Certifying the spin gap of a sawtooth ring of 3 triangles in the Hubbard model

The six sites have one orbital each, and the nine bonds are 1–2–3, 1–3, 1–4, 1–5, 2–4, 2–6, 3–5 and 3–6. The Hamiltonian is H = −t Σ hᵢⱼ + U Σ nᵢ↑nᵢ↓, where hᵢⱼ = Σσ (c†ᵢσ cⱼσ + h.c.) hops along a bond. Here t = 1 and U = 2, so energies are in units of t.

For four electrons in this finite lattice model, E(S) is the lowest energy with total spin S. Which spin lies lowest, and by how much?

Bounds are rounded outwards (lower ones down, upper ones up). Gaps and percentages come from the rounded numbers.

The one-electron levels are −3.236, −0.618 (twice), 1.236 and 1.618 (twice), so four free electrons leave an open shell, with two in the two orbitals at −0.618.

S | multiplets | free electrons | E(S) ≤ (numerical eigenvector)
0 | 105 | −7.71 | −6.682
1 | 105 | −7.71 | −6.920
2 | 15 | −3.24 | −3.236

The trial states suggest Δ = E(0) − E(1) ≈ 0.238, but a positive lower bound on Δ needs a lower bound on E(0) above −6.920. We minimize ⟨H⟩ over moments for which ⟨A†B⟩ is a positive semidefinite matrix, and verify the dual solution in interval arithmetic. The sector enters as ⟨A†Z⟩ = 0 for Z = Σnᵢ − 4 and the total Sᶻ − S and S⁺, which annihilate a multiplet's top state. Operators that lead to an impossible sector are set to annihilate the state. Moments are averaged over the six permutations of the sites that preserve H. Rung 0 draws A and B from 1, cᵢσ, nᵢ, nᵢ↑nᵢ↓, cᵢ↑cᵢ↓ and the spins Sᵢ, and each later rung adds a family, all together with adjoints, spin-rotated images and i ↔ j.

rung | added | moments | seconds | E(0) ≥ | E(1) ≥ | Δ ≥ | Δ ≤
0 | – | 30 and 52 | 0.05 | −7.709 | −7.709 | −0.789 | 1.027
1 | nᵢ↓cᵢ↑ on the 6 sites | 40 and 72 | 0.05 | −7.347 | −6.981 | −0.427 | 0.299
2 | Sᶻᵢcⱼ↑ + S⁻ᵢcⱼ↓ on the 9 bonds | 86 and 173 | 0.1 | −7.010 | −6.946 | −0.090 | 0.264
3 | Sᶻᵢcₖ↑ + S⁻ᵢcₖ↓ on the 6 pairs i, k two bonds apart | 128 and 276 | 0.2 | −6.910 | −6.934 | 0.010 | 0.252
4 | c†ⱼ↓cᵢ↑cᵢ↓ on the 9 bonds | 200 and 433 | 0.6 | −6.900 | −6.928 | 0.020 | 0.246
5 | nᵢcⱼ↑ on the 9 bonds | 286 and 614 | 1.3 | −6.845 | −6.922 | 0.075 | 0.240
6 | c†c and cc on all 15 pairs (the D, Q and G conditions) | 308 and 681 | 2.1 | −6.707 | −6.921 | 0.213 | 0.239

Rung 3 is the first to prove Δ > 0, and the last bracket is 11% as wide as the expected gap. For the other spins, a certified diagonalization gives E(2) ≥ −3.237. So the ground state is a triplet, and these bounds put every other spin at least 0.213 higher. Here the sectors are small enough for verified Cholesky factorizations of H − E. With the numerical eigenvectors they give −6.6824 ≤ E(0) ≤ −6.6823 and −6.9210 ≤ E(1) ≤ −6.9209, so 0.2385 ≤ Δ ≤ 0.2387. The differences of each rung's two lower bounds, −0.366, −0.064, 0.024, 0.028, 0.077 and 0.214 from rung 1 on, are only estimates, and rungs 1 and 2 have the sign opposite to the trial states'.

Fixing Sᶻ = 0 alone could never prove this order, since the triplet has such a component too. At rung 6 the bound with no condition on the spin is −6.925, against −6.707 for S = 0.

Some uncertified moments at rung 6, beside the symmetry-averaged trial states', are:

moment | S = 0, optimum | S = 0, trial | S = 1, optimum | S = 1, trial
⟨Sᶻ₁⟩ | 0.000 | 0.000 | 0.068 | 0.068
⟨Sᶻ₄⟩ | 0.000 | 0.000 | 0.265 | 0.265
⟨h₁₂⟩ | 0.781 | 0.787 | 0.801 | 0.801
⟨h₁₄⟩ | 0.849 | 0.849 | 0.862 | 0.862
electrons per orbital at −3.236 | 1.966 | 1.971 | 1.976 | 1.976
electrons per orbital at −0.618 | 0.971 | 0.970 | 0.995 | 0.995
electrons per orbital at 1.236 | 0.061 | 0.062 | 0.010 | 0.010
electrons per orbital at 1.618 | 0.015 | 0.014 | 0.012 | 0.012

For other values of U the first rungs give these lower bounds on Δ.

U | E(1) ≤ | E(0) ≤ | difference | rung 1 | rung 2 | rung 3 | rung 4 | rung 5 | rung 6
−8 | −13.486 | −18.615 | −5.129 | −5.697 | −5.661 | −5.594 | −5.443 | −5.187 | −5.178
−2 | −8.796 | −9.742 | −0.946 | −1.335 | −1.247 | −1.112 | −1.057 | −0.968 | −0.955
1 | −7.279 | −7.125 | 0.154 | −0.237 | −0.046 | 0.020 | 0.025 | 0.058 | 0.147
4 | −6.378 | −6.071 | 0.307 | −0.707 | −0.168 | −0.033 | −0.014 | 0.068 | 0.235
8 | −5.739 | −5.410 | 0.329 | −1.019 | −0.278 | −0.109 | −0.078 | 0.023 | 0.170
16 | −5.192 | −4.870 | 0.322 | −1.273 | −0.383 | −0.183 | −0.136 | −0.027 | 0.073